Weighted clusters for the spin-1/2 ring-exchange model on a 1/8-depleted square lattice, J = (1, 1), K = 0.5

Spins 1/2 sit on an infinite square lattice with 1/8 of its sites removed. Its 2D cell has seven sites (A1, A2, B, C1 to C4), and C4(1,0) is C4 shifted by (1,0) cells. Each cell's twelve bonds form two symmetry classes:
class 1, J₁ = 1: A1–C1, A1–C2, A1–C3, A1–C4(1,0), A2–C1, A2–C2(0,−1), A2–C3(−1,−1), A2–C4 (making a connected net)
class 2, J₂ = 1: B–C1, B–C2, B–C3(−1,0), B–C4 (making four-arm stars)
H = Σ J Sᵢ·Sⱼ + K Σ R counts each bond once, with K = 0.5 and ħ = 1. Each cell has a term R on the rings A1–C1–B–C2, A1–C3–B(1,0)–C4(1,0), A2–C1–B–C4 and A2–C2(0,−1)–B(0,−1)–C3(−1,−1). It is the cyclic permutation of the four spins plus its inverse. Bound the ground-state energy per site, e.

Bounds are rounded outwards (lower ones down, upper ones up). Unless stated otherwise, gaps and percentages come from the printed numbers.

Let c₁, c₂ be the means of ⟨S·S⟩ over each class and r that of ⟨R⟩ over the rings. Then e = (8/7)c₁ + (4/7)c₂ + (2/7)r. One bond has S·S = −3/4, 1/4 at total spin 0, 1, with levels −0.75, 0.25. R lies between −2 and 2. Term by term, e ≥ −(12/7) × 0.75 − (4/7) × 1 > −1.8572.

Any state bounds e from above. These repeat a unit along the given cell vectors, perhaps with commuting or disjoint gates on top, so that interval arithmetic can evaluate them on the infinite lattice.
optimized unit | repeated by | e ≤
seven unentangled spins | (1,0) (0,1) | −0.4285
one 14-site cluster | (1,0) (0,2) | −0.6082
one 16-site and one 12-site cluster joined by five 4-site gates | (2,0) (0,2) | −0.6480

For Anderson's cluster bound, spread one cell's total couplings, 8 for c₁, 4 for c₂ and 2 for r, over the matching terms in a cluster, to make an operator W. Averaged over its symmetry copies, ⟨W⟩ = 7e in the ground state, so e ≥ λ/7 for its lowest eigenvalue λ. The weights can be tuned, and other terms added with weights that cancel over equivalent places, since neither changes that average. These are six of 48 clusters tried with tuned weights, each the best trade-off of bound and simplicity in its size range, except V, picked as a weaker contrast:
I, B with three of its four neighbours and two further sites: B, C1, C2, C4, A1, A2
II, a square with four of its six neighbours: A1, C1, B, C2, A2, A2(0,1), C4, C3(−1,0)
III, a square with its six neighbours and one further site: A1, C1, B, C2, C4, C3(−1,0), A1(−1,0), A2, A2(0,1), C3, C4(1,0)
IV, a class-1 bond with its five neighbours and six further sites: A1, C1, B, C2, C4(1,0), A2, C3, B(1,0), C4, A2(0,1), C3(−1,0), C2(0,−1), A1(−1,0)
V, a class-2 bond with its five neighbours and six further sites: B, C1, C3(−1,0), A1, A2, C2, C4, A1(−1,0), A2(0,1), C2(0,−1), C4(1,0), C2(−1,0), C4(0,1)
VI, A1 with its four neighbours and ten further sites: A1, C1, C2, C3, C4(1,0), B, B(1,0), A2, A2(1,0), A2(0,1), A2(1,1), C4, C1(1,0), C2(1,0), C3(−1,0)

The table has certified lower bounds on e, with the number of free weights in brackets. The gap is from a row's best bound to the best trial state's energy, relative to 0.7194, that state's depth below the infinite-temperature energy 1/14.
cluster | sites | bonds by class | equal weights | tuned weights | added pair terms | added four-site terms | gap | seconds
I | 6 | 4+3 | −0.9002 | −0.8638 (2) | none free | −0.8576 (3) | 29% | <0.1
II | 8 | 6+4 | −0.8697 | −0.8236 (4) | −0.7953 (9) | −0.7745 (63) | 18% | 0.3
III | 11 | 10+4 | −0.7661 | −0.7450 (7) | −0.7384 (17) | −0.7324 (159) | 12% | 41
IV | 13 | 11+6 | −0.7948 | −0.7297 (19) | −0.7177 (59) | not run | 9.7% | 13
V | 13 | 12+4 | −0.7818 | −0.7471 (3) | −0.7471 (6) | not run | 14% | 0.4
VI | 15 | 12+8 | −0.8212 | −0.7394 (4) | −0.7311 (9) | not run | 12% | 12
On IV, tuned weights close 44% of the gap from −0.7948 and added pair terms 8.2%. The 11 sites of III beat the 13 of V by 0.0147.

Number the sites of III from 1 to 11. Each row's terms share its weight evenly.
for | terms | equal weight | mean in a ground state of that W | tuned weight
c₁ | 1–2, 1–4 | 1.6 | −0.157 | 2.81
c₁ | 1–10, 1–11 | 1.6 | −0.439 | 1.47
c₁ | 2–8, 4–9 | 1.6 | −0.419 | 1.39
c₁ | 5–7, 6–7 | 1.6 | −0.340 | 1.12
c₁ | 5–8, 6–9 | 1.6 | −0.237 | 1.21
c₂ | 2–3, 3–4 | 2 | −0.186 | 2.09
c₂ | 3–5, 3–6 | 2 | −0.089 | 1.91
r | 1–2–3–4 | 0.5 | −0.745 | 0.67
r | 8–2–3–5, 9–4–3–6 | 1 | −1.394 | 0.93
r | 7–6–3–5 | 0.5 | −0.992 | 0.4
Equal weights let c₁ be −0.439 on 1–10 but −0.157 on the equivalent 1–2. Tuning gives these two terms the weights 0.74 and 1.4, and both means become −0.306 in a mixture of the tuned W's lowest states. For total Sᶻ = 1/2, 3/2, 5/2, 7/2, 9/2, W's lowest levels are −5.2156, −5.2156, −5.0201, −3.6855, −1.2788, and no other sector goes below the least of them. With these rounded weights, interval Cholesky factorization proves W ≥ −5.2156, so e ≥ −0.7451. The table's −0.7450 comes from a separate certificate, with the weights tuned to seven decimals.

That optimum still tells apart operators that the lattice makes equivalent. Added terms equalize the sets (a), (b) and (c) in turn, each the best of up to four tried, using eight of the ten further free weights.
set | added terms | mean just before its turn | weight
(a) | S·S on 2–4 | 0.144 | 0.078
(a) | S·S on 2–5, 4–6 | 0.134 | −0.322
(a) | S·S on 5–6 | 0.132 | −0.079
(a) | S·S on 10–11 | 0.250 | 0.323
(b) | S·S on 1–5, 1–6 | −0.075 | 0.215
(b) | S·S on 2–7, 4–7 | −0.132 | −0.339
(b) | S·S on 2–9, 4–8 | −0.092 | 0.017
(b) | S·S on 5–9, 6–8 | −0.083 | 0.107
(c) | S·S on 1–3 | 0.088 | 0.143
(c) | S·S on 3–7 | 0.070 | −0.23
(c) | S·S on 3–8, 3–9 | 0.084 | 0.087
The ten earlier weights are now 2.732, 1.739, 1.318, 0.885, 1.326, 2.354, 1.646, 0.66, 0.915, 0.425. With this rounding, W ≥ −5.1685, so e ≥ −0.7384, a gain of 0.0067. With unrounded weights, the three steps bring 73%, 23% and 4% of the gain.

The best lower bound is the table's entry for IV with added pair terms, whose certificate isn't printed. So −0.7177 ≤ e ≤ −0.6480, which is 0.2195 to 0.2892 below the unentangled state's −0.4285. Diagonalizing 14 sites with periods (1,1) (1,−1) gives an uncertified −0.6932.
uncertified mean | optimum of cluster IV | best trial state | difference × coefficient in e
c₁ | −0.2700 | −0.2760 | −0.0069
c₂ | −0.1779 | −0.2183 | −0.0231
r | −1.0762 | −0.7276 | 0.0996
The last column adds up to 0.0696, which differs from cluster IV's gap of 0.0697 owing to rounding.

Retuning cluster IV, without added terms, at other values of K gives these bounds, beside its uncertified means:
K | e ≥ | c₁ | c₂ | r
−0.1 | −0.6568 | −0.36 | −0.36 | 0.60
0.1 | −0.6062 | −0.37 | −0.35 | 0.23
0.3 | −0.6254 | −0.33 | −0.25 | −0.61
0.7 | −0.8613 | −0.26 | −0.15 | −1.19
0.9 | −0.9999 | −0.24 | −0.15 | −1.24
1.3 | −1.3012 | −0.18 | −0.14 | −1.38
Used as a trial state at another K, the original ground state has energy e + ((4/7)r)(K − 0.5), which can't be below that row's bound. Since e ≤ −0.6480, K = 1.3 gives r ≥ (−1.3012 + 0.6480)/(16/35) ≥ −1.429 and K = 0.3 gives r ≤ (−0.6254 + 0.6480)/(−4/35) ≤ −0.197.